Magnetization curves of an Ising model on the trellis lattice, with J₁, J₂, J₂′, J₃ and J₄

The infinite trellis lattice has sites (0,0), (0,1), repeated with periods (2,0) and (1,2), with metric R² = x² + 3y². Each site has a spin σ = ±1, and H = Σ J σᵢσⱼ, counting each pair once, with couplings labelled by symmetry class.

class | R² | example | pairs per site
1 | 3 | (0,0) to (0,1) | 1/2
2 | 4 | (1,−1) to (0,0) | 1
2′ | 4 | (0,0) to (2,0) | 1
3 | 7 | (0,0) to (2,1) | 1
4 | 12 | (3,−1) to (0,0) | 1

Bound the least energy per site E₀ at each magnetization M from 0 to 1, for (J₁, J₂, J₂′, J₃, J₄) = (4, 1, 3, 1, 1), (4, 3, 2, 1, 1), (10, 6, 3, 8, −10), (20, −16, 20, 11, 8) and (12, 4, 3, 9, −4).

With spatial averages M = ⟨σ⟩ and C = ⟨σᵢσⱼ⟩, the energy per site is E = (1/2)J₁C₁ + J₂C₂ + J₂′C₂′ + J₃C₃ + J₄C₄. An inequality that holds in every state of a small cluster can be averaged over all the cluster's symmetry images. That makes it a linear constraint on these moments in any configuration, periodic or not. Below, a, b, c, … are the values on a cluster's sites, in order, and brackets give the classes of their pairs. Coexisting domains of two structures attain the chord between their points (M, E). Kanamori's method proves a chord to be E₀ by writing E minus the chord as a sum of nonnegative terms.

For (4, 1, 3, 1, 1), E = 2C₁ + C₂ + 3C₂′ + C₃ + C₄. A search of periodic cells suggests these structures, with moments (M, C₁, C₂, C₂′, C₃, C₄):
I: σ = −1 only where 2x − y ≡ 0, 3 mod 8 (4-site cell); (0, −1, 0, −1, 1, 0); E = −4
II: σ = −1 only where 4x + y ≡ 0, 3, 4, 9 mod 10 (10-site cell); (1/5, −3/5, 1/5, −3/5, 3/5, −3/5); E = −14/5
III: σ = −1 only where 2x − y ≡ 0 mod 8 (4-site cell); (1/2, 0, 0, 0, 0, 0); E = 0
IV: σ = +1 everywhere; (1, 1, 1, 1, 1, 1); E = 8

On the pair a (0,0), b (2,0) [in class 2′], L₁ = ⟨(1−a)(1−b)⟩ = 1 − 2M + C₂′ ≥ 0.
On (0,0), (0,1) [in class 1], L₂ = ⟨(1−a)(1−b)⟩ = 1 − 2M + C₁ ≥ 0.
On the triangle a (1,−1), b (−2,0), c (0,0) [ac in class 2; bc in 2′; ab in 4], ⟨(a+b+c)²⟩ = 3 + 2C₂ + 2C₂′ + 2C₄ ≥ 1, as the sum is odd, so L₃ = 1 + C₂ + C₂′ + C₄ ≥ 0.
On the rectangle a (0,0), b (2,0), c (0,1), d (2,1) [ac, bd in 1; ab, cd in 2′; ad, bc in 3], ⟨(a+b+c+d−1)²⟩ = 5 − 8M + 4C₁ + 4C₂′ + 4C₃ ≥ 1, so L₄ = 1 − 2M + C₁ + C₂′ + C₃ ≥ 0.
Chord I–II is exact, as E − (6M − 4) = L₁ + L₂ + L₃ + L₄ ≥ 0.
On (3,−1), (0,0) [in class 4], L₅ = ⟨(1−a)(1−b)⟩ = 1 − 2M + C₄ ≥ 0.
On the rhombus a (−1,−1), b (1,−1), c (0,0), d (2,0) [ac, bc, bd in 2; ab, cd in 2′; ad in 4], ⟨(a+b+c+d−1)²⟩ = 5 − 8M + 6C₂ + 4C₂′ + 2C₄ ≥ 1, so L₆ = 2 − 4M + 3C₂ + 2C₂′ + C₄ ≥ 0.
Chord II–III is exact, as E − ((28/3)M − 14/3) = (4/3)L₁ + L₂ + L₄ + (2/3)L₅ + (1/3)L₆ ≥ 0.
On (0,0), (2,1) [in class 3], L₇ = ⟨(1−a)(1−b)⟩ = 1 − 2M + C₃ ≥ 0.
On (1,−1), (0,0) [in class 2], L₈ = ⟨(1−a)(1−b)⟩ = 1 − 2M + C₂ ≥ 0.
Chord III–IV is exact, as E − (16M − 8) = 3L₁ + 2L₂ + L₅ + L₇ + L₈ ≥ 0.

So in a field, with energy E − hM, M = 0 for 0 < h < 6, M = 1/5 for 6 < h < 28/3, M = 1/2 for 28/3 < h < 16 and M = 1 for h > 16. A linear program at fixed M also bounds E₀, starting from the range that the one-site moment leaves each term alone (Fréchet's inequalities). The table gives its bound at the M of I, II and III as larger clusters are admitted, and the worst gap there, relative to the 4 by which I beats a random arrangement with the same M, which has E = 0.

M | 0 | 1/5 | 1/2 | gap
each term alone (Fréchet) | −8 | −24/5 | 0 | 100%
plus L on ≤ 3 sites | −6 | −4 | 0 | 50%
plus L on ≤ 4 sites | −4 | −14/5 | 0 | 0

For (4, 3, 2, 1, 1), E = 2C₁ + 3C₂ + 2C₂′ + C₃ + C₄. The candidates are:
V: σ = −1 only where y ≡ 0 mod 2 (2-site cell); (0, −1, −1, 1, −1, −1); E = −5
III: M = 1/2, E = 0
IV: M = 1, E = 9

Chord V–III is exact, as E − (10M − 5) = 2L₂ + L₆ + L₇ ≥ 0.
Chord III–IV is exact, as E − (18M − 9) = 2L₁ + 2L₂ + L₅ + L₇ + 3L₈ ≥ 0.
So M = 0 for 0 < h < 10, M = 1/2 for 10 < h < 18 and M = 1 for h > 18.

For (10, 6, 3, 8, −10), E = 5C₁ + 6C₂ + 3C₂′ + 8C₃ − 10C₄. The candidates are:
VI: σ = −1 only where x + 3y ≡ 0, 1, 2 mod 6 (12-site cell); (0, −1, −1/3, −1/3, 1/3, 1); E = −46/3
VII: σ = −1 only where 2x − y ≡ 0, 1 mod 6 (6-site cell); (1/3, −1/3, −1/3, −1/3, 1/3, 1); E = −12
VIII: σ = −1 only where x + 3y ≡ 0 mod 6 (12-site cell); (2/3, 1/3, 1/3, 1/3, 1/3, 1); E = −8/3
IV: M = 1, E = 12

On the sites of L₃, (a−b+c)² ≥ 1 gives L₉ = 1 + C₂ − C₂′ − C₄ ≥ 0.
On (1,−1), (0,0), (2,0) [ab, ac in 2; bc in 2′], (a+b+c)² ≥ 1 gives L₁₀ = 1 + 2C₂ + C₂′ ≥ 0.
On a (−2,0), b (0,0), c (2,0), d (−2,1), e (0,1), f (2,1), g (1,2), add these lines, whose means follow the arrows:
  −(a + b + c + d + e + f) → −6M
  ad + be + cf → 3C₁
  2fg → 2C₂
  ab + bc + de + ef → 4C₂′
  3bd + ae + bf + ce → 6C₃
  −6dg → −6C₄
  2cg − 2bg → 0, in a further class 5, with R² = 13
  ac − df → 0, in a further class 6, with R² = 16
  af − cd → 0, in a further class 7, with R² = 19
Over 2⁷ states the least sum is −9, so L₁₁ = 9 − 6M + 3C₁ + 2C₂ + 4C₂′ + 6C₃ − 6C₄ ≥ 0.
Chord VI–VII is exact, as E − (10M − 46/3) = 2L₄ + (10/3)L₉ + (1/3)L₁₀ + L₁₁ + (2/3)(1 − C₄) ≥ 0.
On the sites of L₁₁, add:
  −3(a + b + c + e + f + g) → −18M
  ad + be + cf → 3C₁
  2(eg + fg) → 4C₂
  ab + bc + ef − de → 2C₂′
  3bd + ae + bf + ce → 6C₃
  −5dg → −5C₄
  2cg − 2bg → 0, in class 5
  ac − df → 0, in class 6
  af − cd → 0, in class 7
Over 2⁷ states the least sum is −12, so L₁₂ = 12 − 18M + 3C₁ + 4C₂ + 2C₂′ + 6C₃ − 5C₄ ≥ 0.
Chord VII–VIII is exact, as E − (28M − 64/3) = (1/3)L₁ + L₂ + (2/3)L₈ + (4/3)L₁₂ + (10/3)(1 − C₄) ≥ 0.
Chord VIII–IV is exact, as E − (44M − 32) = 3L₁ + 5L₂ + 8L₇ + 6L₈ + 10(1 − C₄) ≥ 0.
So M = 0 for 0 < h < 10, M = 1/3 for 10 < h < 28, M = 2/3 for 28 < h < 44 and M = 1 for h > 44. At M = 0 the linear program's bound, with Fréchet's inequalities always kept, drops from −46/3 to −16 without L₄, −62/3 without L₉, −78/5 without L₁₀ and −58/3 without L₁₁. No other single L matters there.

For (20, −16, 20, 11, 8), E = 10C₁ − 16C₂ + 20C₂′ + 11C₃ + 8C₄. The candidates are:
IX: σ = −1 only where 2x + 3y ≡ 0, 1, 2 mod 6 (6-site cell); (0, −1, 1/3, −1/3, 1/3, −1); E = −79/3
X: σ = −1 only where 2x − y ≡ 0, 1, 2, 3 mod 10 (10-site cell); (1/5, 1/5, 1/5, −3/5, −1/5, −3/5); E = −101/5
XI: σ = −1 only where 2x − 3y ≡ 0, 5 mod 16 (8-site cell); (1/2, 0, 1/2, 0, 0, 0); E = −8
IV: M = 1, E = 33

On the sites of L₁₀, (b+c−a)² ≥ 1 gives L₁₃ = 1 − 2C₂ + C₂′ ≥ 0.
On a (0,0), b (2,0), c (−2,1), d (0,1), e (2,1), f (−1,2), g (1,2), add:
  −(a + c + d + e + f + g) → −6M
  2ad + be → 3C₁
  −(dg + eg) → −2C₂
  2de + ab + cd + fg → 5C₂′
  2ae + ac + bd → 4C₃
  cg + ef → 2C₄
  af − bg → 0, in class 5
Over 2⁷ states the least sum is −6, so L₁₄ = 6 − 6M + 3C₁ − 2C₂ + 5C₂′ + 4C₃ + 2C₄ ≥ 0.
Chord IX–X is exact, as E − ((92/3)M − 79/3) = (2/3)L₃ + 7L₄ + (16/3)L₅ + (22/3)L₁₃ + L₁₄ ≥ 0.
On a (−1,−1), b (3,−1), c (−2,0), d (0,0), e (2,0), f (4,0), g (0,1), k (2,1), add:
  −3(c + f) − 5(g + k) − 6(d + e) → −28M
  3(dg + ek) → 6C₁
  −2(ac + ad + be + bf) → −8C₂
  4de + 3(cd + ef) + 2gk → 12C₂′
  3(cg + dk + eg + fk) → 12C₃
  2(ae + bd) → 4C₄
  ce + df − 2ab → 0, in class 6
Over 2⁸ states the least sum is −18, so L₁₅ = 9 − 14M + 3C₁ − 4C₂ + 6C₂′ + 6C₃ + 2C₄ ≥ 0.
Chord X–XI is exact, as E − ((122/3)M − 85/3) = (5/3)L₁ + 9L₄ + (22/3)L₅ + (22/3)L₁₃ + (1/3)L₁₅ ≥ 0.
Chord XI–IV is exact, as E − (82M − 49) = 12L₁ + 10L₂ + 8L₅ + 11L₇ + 8L₁₃ ≥ 0.
So M = 0 for 0 < h < 92/3, M = 1/5 for 92/3 < h < 122/3, M = 1/2 for 122/3 < h < 82 and M = 1 for h > 82. At M = 0 the linear program's bound drops from −79/3 to −187/7 without L₃, −109/3 without L₁₃ and −245/9 without L₁₄. No other single L matters there.

For (12, 4, 3, 9, −4), E = 6C₁ + 4C₂ + 3C₂′ + 9C₃ − 4C₄. The candidates are:
V: M = 0, E = −12
XII: σ = −1 only where x + 3y ≡ 0, 2 mod 6 (12-site cell); (1/3, −1/3, 1/3, 1/3, −1/3, 1); E = −20/3
XIII: σ = −1 only where 2x − y ≡ 0, 7 mod 16 (8-site cell); (1/2, 0, 0, 0, 0, 1/2); E = −2
VIII: M = 2/3, E = 10/3
IV: M = 1, E = 18

On a (1,−1), b (−2,0), c (0,0), d (2,0), e (4,0), f (−2,1), g (0,1), k (2,1), l (4,1), m (1,2), add:
  −(b + c + d + e + f + g + k + l) → −8M
  bf + cg + dk + el → 4C₁
  ac + ad + gm + km → 4C₂
  cd + gk → 2C₂′
  bg + cf + ck + dg + dl + ek → 6C₃
  −(ab + ae + fm + lm) → −4C₄
Over 2¹⁰ states the least sum is −8, so L₁₆ = 4 − 4M + 2C₁ + 2C₂ + C₂′ + 3C₃ − 2C₄ ≥ 0.
Chord V–XII is exact, as E − (16M − 12) = 4L₄ + 2L₇ + 2L₉ + L₁₆ ≥ 0.
On a (1,−1), b (−2,0), c (0,0), d (2,0), e (−2,1), f (0,1), g (2,1), k (1,2), add:
  −(b + e) − 2(a + k) − 3(c + d + f + g) → −18M
  be + cf + dg → 3C₁
  ac + ad + fk + gk → 4C₂
  cd + fg → 2C₂′
  3ce + bf + cg + df → 6C₃
  −ab − 3ek → −4C₄
  ag + dk − 2ck → 0, in class 5
Over 2⁸ states the least sum is −11, so L₁₇ = 11 − 18M + 3C₁ + 4C₂ + 2C₂′ + 6C₃ − 4C₄ ≥ 0.
Chord XII–XIII is exact, as E − (28M − 16) = 2L₂ + L₄ + 2L₇ + L₁₇ ≥ 0.
Chord XIII–VIII is exact, as E − (32M − 18) = L₁ + 3L₂ + 3L₇ + L₁₇ ≥ 0.
Chord VIII–IV is exact, as E − (44M − 26) = 3L₁ + 6L₂ + 9L₇ + 4L₈ + 4(1 − C₄) ≥ 0.
So M = 0 for 0 < h < 16, M = 1/3 for 16 < h < 28, M = 1/2 for 28 < h < 32, M = 2/3 for 32 < h < 44 and M = 1 for h > 44. At M = 0 the linear program's bound drops from −12 to −38/3 without L₄ and −116/9 without L₁₆. No other single L matters there.

The searches whose results were kept took 1 s.